³¹Si in the d5/2–s1/2–d3/2 shell model with a Gaussian force, spin 1/2

³¹Si is modelled as six protons and nine neutrons outside an inert ¹⁶O core, in the finite basis of the orbits 0d5/2, 1s1/2 and 0d3/2 at ε = 0, 0.9 and 5.1 MeV. They interact only through the force v exp(−r₁₂²/(0.6 b)²), for oscillator orbitals of length b, with v = −60, −60, 12 and 12 MeV in triplet-even, singlet-even, triplet-odd and singlet-odd states. Bound E, the lowest of the 1,845 levels with spin I = 1/2.

Bounds are rounded outwards (lower ones down, upper ones up). Gaps come from the printed numbers.

Diagonal elements of the interaction V, in MeV:
d5/2–d5/2, J = 0…5: −1.99, −1.05, −0.47, −0.71, −0.23, −1.36
d5/2–s1/2, J = 2, 3: −0.43, −1.19 (T = 0) and −0.68, 0.09 (T = 1)
d5/2–d3/2, J = 1…4: −2.49, −1.13, −0.60, −1.36 (T = 0) and 0.15, −0.18, 0.06, −1.08 (T = 1)
s1/2–s1/2, J = 0, 1: −1.68, −1.68
s1/2–d3/2, J = 1, 2: −1.19, −0.68 (T = 0) and 0.09, −0.43 (T = 1)
d3/2–d3/2, J = 0…3: −1.27, −0.85, −0.27, −1.13
Between J = 0 pairs in d5/2, s1/2, d3/2, V ≈ [−1.99, −0.66, −1.75; −0.66, −1.68, −0.54; −1.75, −0.54, −1.27].

Average over all determinants of protons (d5/2)⁶, neutrons (d5/2)⁶ (s1/2)² (d3/2)¹. Pair counts times means of the unrounded V, isospin 0 then 1, are 21·(−1.1006) + 45·(−0.4263) for d5/2–d5/2, 6·(−0.8729) + 18·(−0.2342) for d5/2–s1/2, 3·(−1.2328) + 9·(−0.4065) for d5/2–d3/2, 1·(−1.6831) for s1/2–s1/2 and 2·(−0.2342) for s1/2–d3/2. With Σε = 6.9, this centroid, taken without regard to spin, is −54.36.

H is the sum over 105 pairs of V + (ε₁ + ε₂)/14, whose lowest eigenvalues, with their (J, T), are at least −3.529 (0, 1), −3.512 (1, 0), −1.834 (3, 0) and −1.708 (2, 1). So E ≥ 105·(−3.529) ≥ −370.55. By Sasaki's bound one pair state holds at most (15 − 1)/2 = 7 pairs, so filling the multiplets gives E ≥ 21·(−3.529) + 21·(−3.512) + 49·(−1.834) + 14·(−1.708) ≥ −261.64.

Minimizing ⟨H⟩ over two-body density matrices that obey necessary conditions gives a lower bound. Coupled to good angular momentum, the matrix has 63 entries, with ⟨I²⟩ = 3/4 and ⟨T²⟩ ≥ 15/4. D, Q and G require ⟨O†O⟩ ≥ 0 for O = aa, a†a† and a†a, and T1 and T2 require ⟨O†O + OO†⟩ ≥ 0 for a†a†a† and a†a†a, in blocks labelled by the rank and isospin of O. Where a row's optimum clearly violates a block not yet imposed, one is named. The last row gives up isospin averaging, to fix exactly Z = 6 valence protons.
conditions | blocks, largest size | E ≥ | gap | violated eigenvalue | time
D | 10, 5 | −265.21 | 5561% | G(1, 0): −17 | 30 ms
DQ | 20, 5 | −112.30 | 1505% | G(1, 0): −3.0 | 60 ms
DG | 22, 8 | −64.39 | 234% | Q(3, 0): −0.15 | 70 ms
DQG | 32, 8 | −62.88 | 194% | T2(3/2, 1/2): −0.14 | 80 ms
+T1 | 45, 22 | −62.27 | 178% | T2(3/2, 1/2): −0.082 | 0.2 s
+T2 | 60, 66 | −60.92 | 142% | – | 1 s
+sharp Z | 64, 130 | −59.01 | 91% | – | 14 s
From above, diagonalization (23,558 states, 14 s) gives −55.57. So −59.01 ≤ E ≤ −55.57 MeV, with the lower bound from the +sharp Z row, whose own certificate isn't printed. Gaps to that upper bound are shares of 3.77 MeV, the depth of V's lowest eigenvalue.

In the trial state, the DQG certificate's squares make up its gap of 7.31 MeV (G 82%, Q 17%, D 1%). Of its 12 G blocks, these matter most. Listed, from unrounded values, are the lowest eigenvalue at the DQ optimum, the MeV lost if the block is dropped, its squares' value in the trial state, and the main transitions in its leading square.
block | eigenvalue | loss | value | transitions
(1, 0) | −2.97 | 11 | 0.83 | 63% d3/2→d5/2, 17% d3/2→d3/2, 10% s1/2→s1/2
(1, 1) | −1.20 | 2.3 | 1.56 | 57% d3/2→d5/2, 15% d5/2→d5/2, 11% s1/2→s1/2
(3, 0) | −2.58 | 2.0 | 0.90 | 70% d3/2→d5/2, 16% d3/2→d3/2, 6% s1/2→d5/2
(2, 0) | −2.77 | 1.9 | 1.67 | 60% d3/2→s1/2, 15% d3/2→d5/2, 10% s1/2→d5/2
(2, 1) | −0.65 | 0.21 | 0.83 | 25% s1/2→d5/2, 23% d3/2→s1/2, 22% d3/2→d3/2
(4, 0) | −1.24 | 0.14 | 0.16 | 85% d3/2→d5/2, 14% d5/2→d3/2

The orbits' occupations (uncertified), and the number of pairs in the fullest J = 0 isotriplet:
optimum | d5/2 | s1/2 | d3/2 | pairs
DQ | 7.86 | 2.30 | 4.84 | 24.58
DQG | 10.28 | 3.10 | 1.62 | 3.15
+T1 | 9.96 | 3.28 | 1.76 | 2.94
+T2 | 10.32 | 3.32 | 1.36 | 3.07
diagonalization | 10.62 | 2.17 | 2.22 | 2.80

The lowest level of each of these spins, with the same H, has these two lower bounds and upper bound:
I | DQG | +T2, proton number fixed exactly | E ≤
1/2 | −62.88 | −59.01 | −55.57
3/2 | −62.71 | −58.80 | −57.63
5/2 | −62.41 | −58.42 | −56.18
7/2 | −61.97 | −57.85 | −55.73
9/2 | −61.39 | −57.01 | −55.00
11/2 | −60.61 | −55.91 | −54.48
13/2 | −59.63 | −54.56 | −51.79
These figures can't order I = 1/2, 5/2 or 7/2 against I = 3/2. Above the I = 3/2 level, I = 9/2 lies at 0.62 to 3.80, I = 11/2 lies at 1.72 to 4.32 and I = 13/2 lies at 3.07 to 7.01 MeV.